An angle-dependent inverse-square term in three dimensions

(a) In polar coordinates in three dimensions, let K = −∇² + 4r² + V(θ)/r² with V = 3 + (1/2) cos θ − 9 cos²θ + (1/4) cos³θ (ħ²/2m = 1). Decide whether K is bounded below on states with L_z = 1, and if so enclose its lowest energy E₀ there.
(b) As in (a), with V = 3 + (1/2) cos θ − 9 cos²θ + 2 cos³θ.
(c) As in (a), with V = 5 + (1/2) cos θ − 9 cos²θ + 9 cos³θ.

Bounds are rounded outwards (lower ones down, upper ones up). Gaps and percentages come from the rounded numbers as printed.

(a) Let Λ be the lowest level with L_z = 1 of the angular operator H = L² + V. The radial problem has Λ/r², so by Hardy's inequality K is bounded below in this sector if Λ > −1/4, and not if Λ < −1/4. Writing ψ = f(θ) sin θ e^(iϕ) turns H into −Δ + V on f, where Δf = f″ + 3f′ cot θ, with weight sin³θ, and V gains the constant 2. With c = cos θ ∈ [−1, 1] and the constant 2 included, V = c³/4 − 9c² + c/2 + 5.

For real W(θ), integrating ‖f′ + Wf‖² by parts gives H = A†A + U, with A = d/dθ + W and U = V + div W − W², where div W = W′ + 3W cot θ. As A†A ≥ 0, Λ ≥ inf U, and a number lies under U if the difference can be written with no negative term. With W = (bc + a) sin θ, U = b²c⁴ + (2ab + 1/4)c³ + (a² − b² + 5b − 9)c² + (−2ab + 4a + 1/2)c − a² − b + 5, and inf U is largest near a = −0.318 and b = 1.87. For W = (2c − 1/3) sin θ,
  div W = 10c² − 4c/3 − 2 and W² = −4c⁴ + 4c³/3 + 35c²/9 − 4c/3 + 1/9
  U = 4c⁴ − 13c³/12 − 26c²/9 + c/2 + 26/9
  U − 9/4 = 4c⁴ − 13c³/12 − 26c²/9 + c/2 + 23/36 = 4(c² − 13c/96 − 3/8)² + (29/768)(c + 36/29)² + 19/1044 ≥ 0
so Λ ≥ 9/4 = 2.25.

Take f = 1 − c/2 + 3c²/2, so that f′ = (1/2 − 3c) sin θ. Averaging over the normalized measure, ⟨cⁿ⁺²⟩/⟨cⁿ⟩ = (n + 1)/(n + 5) and odd moments vanish, so ⟨c²⟩ = 1/5, ⟨c⁴⟩ = 3/35 and ⟨c⁶⟩ = 1/21. Then
  norm = ⟨9c⁴/4 − 3c³/2 + 13c²/4 − c + 1⟩ = 27/140 + 13/20 + 1 = 129/70
  kinetic = ⟨−9c⁴ + 3c³ + 35c²/4 − 3c + 1/4⟩ = −27/35 + 7/4 + 1/4 = 43/35
  potential = ⟨9c⁷/16 − 165c⁶/8 + 247c⁵/16 − 19c⁴ + 27c³/8 + 27c²/4 − 9c/2 + 5⟩ = −55/56 − 57/35 + 27/20 + 5 = 1047/280
and Λ ≤ (43/35 + 1047/280)/(129/70) = 1391/516 < 2.696.

So K is bounded below in this sector. Its Friedrichs extension has E₀ = 4(1 + √(Λ + 1/4)), which increases with Λ: E₀ ≥ 4(1 + √(5/2)) = 4 + 2√10 > 10.324 and E₀ ≤ 4(1 + √(380/129)) = 4 + 8√12255/129 < 10.866.

So 10.324 ≤ E₀ ≤ 10.866, a gap of 5.0% of E₀ itself. Numerically (uncertified) E₀ ≈ 10.8378. On the same scale the lower bound misses it by 4.7%, and the upper by 0.26%.

(b) With c = cos θ ∈ [−1, 1] and the constant 2 included, V = 2c³ − 9c² + c/2 + 5.

With W = (kc² + bc + a) sin θ, U = k²c⁶ + 2bkc⁵ + (2ak + b² − k²)c⁴ + (2ab − 2bk + 6k + 2)c³ + (a² − 2ak − b² + 5b − 9)c² + (−2ab + 4a − 2k + 1/2)c − a² − b + 5, and inf U is largest near a = −0.626, b = 2.02 and k = 0.382. For W = (c²/4 + 23c/12 − 2/3) sin θ,
  div W = 3c³/2 + 115c²/12 − 19c/6 − 23/12 and W² = −c⁶/16 − 23c⁵/24 − 59c⁴/18 + 253c³/72 + 139c²/48 − 23c/9 + 4/9
  U = c⁶/16 + 23c⁵/24 + 59c⁴/18 − c³/72 − 37c²/16 − c/9 + 95/36
  U − 2143/972 = (c + 2/3)²[(c − 1/2)²[(c + 1)(c/16 + 7/8) + 2791/27456] + (3481/1716)(c − 851/1416)²] + 11c²/432 ≥ 0
so Λ ≥ 2143/972 > 2.20.

Take f = 1 − c + 2c², so that f′ = (1 − 4c) sin θ. Averaging over the normalized measure, ⟨cⁿ⁺²⟩/⟨cⁿ⟩ = (n + 1)/(n + 5) and odd moments vanish, so ⟨c²⟩ = 1/5, ⟨c⁴⟩ = 3/35 and ⟨c⁶⟩ = 1/21. Then
  norm = ⟨4c⁴ − 4c³ + 5c² − 2c + 1⟩ = 12/35 + 1 + 1 = 82/35
  kinetic = ⟨−16c⁴ + 8c³ + 15c² − 8c + 1⟩ = −48/35 + 3 + 1 = 92/35
  potential = ⟨8c⁷ − 44c⁶ + 48c⁵ − 31c⁴ + 5c³/2 + 15c² − 19c/2 + 5⟩ = −44/21 − 93/35 + 3 + 5 = 341/105
and Λ ≤ (92/35 + 341/105)/(82/35) = 617/246 < 2.51.

So K is bounded below in this sector. Its Friedrichs extension has E₀ = 4(1 + √(Λ + 1/4)), which increases with Λ: E₀ ≥ 4(1 + √(1193/486)) = 4 + 2√7158/27 > 10.26 and E₀ ≤ 4(1 + √(1357/492)) = 4 + 2√166911/123 < 10.65.

So 10.26 ≤ E₀ ≤ 10.65, a gap of 3.7% of E₀ itself. Numerically (uncertified) E₀ ≈ 10.517. On the same scale the lower bound misses it by 2.4%, and the upper by 1.3%.

(c) With c = cos θ ∈ [−1, 1] and the constant 2 included, V = 9c³ − 9c² + c/2 + 7.

With W = ac sin θ, U = a²c⁴ + 9c³ + (−a² + 5a − 9)c² + c/2 + 7 − a, and inf U is largest near a = 3.59. For W = 4c sin θ,
  div W = 20c² − 4 and W² = 16c² − 16c⁴
  U = 16c⁴ + 9c³ − 5c² + c/2 + 3
  U − 7/8 = 16c⁴ + 9c³ − 5c² + c/2 + 17/8 = 16(c² + 9c/32 − 1/4)² + (111/64)(c + 88/111)² + 31/888 ≥ 0
so Λ ≥ 7/8 > 0.87.

Take f = 1 − 3c + 4c², so that f′ = (3 − 8c) sin θ. Averaging over the normalized measure, ⟨cⁿ⁺²⟩/⟨cⁿ⟩ = (n + 1)/(n + 5) and odd moments vanish, so ⟨c²⟩ = 1/5, ⟨c⁴⟩ = 3/35 and ⟨c⁶⟩ = 1/21. Then
  norm = ⟨16c⁴ − 24c³ + 17c² − 6c + 1⟩ = 48/35 + 17/5 + 1 = 202/35
  kinetic = ⟨−64c⁴ + 48c³ + 55c² − 48c + 9⟩ = −192/35 + 11 + 9 = 508/35
  potential = ⟨144c⁷ − 360c⁶ + 377c⁵ − 107c⁴ − 193c³/2 + 107c² − 83c/2 + 7⟩ = −120/7 − 321/35 + 107/5 + 7 = 73/35
and Λ ≤ (508/35 + 73/35)/(202/35) = 581/202 < 2.88.

So K is bounded below in this sector. Its Friedrichs extension has E₀ = 4(1 + √(Λ + 1/4)), which increases with Λ: E₀ ≥ 4(1 + √(9/8)) = 4 + 3√2 > 8.24 and E₀ ≤ 4(1 + √(1263/404)) = 4 + 2√127563/101 < 11.08.

So 8.24 ≤ E₀ ≤ 11.08, a gap of 28% of E₀ itself. Numerically (uncertified) E₀ ≈ 10.219. On the same scale the lower bound misses it by 19%, and the upper by 8.4%.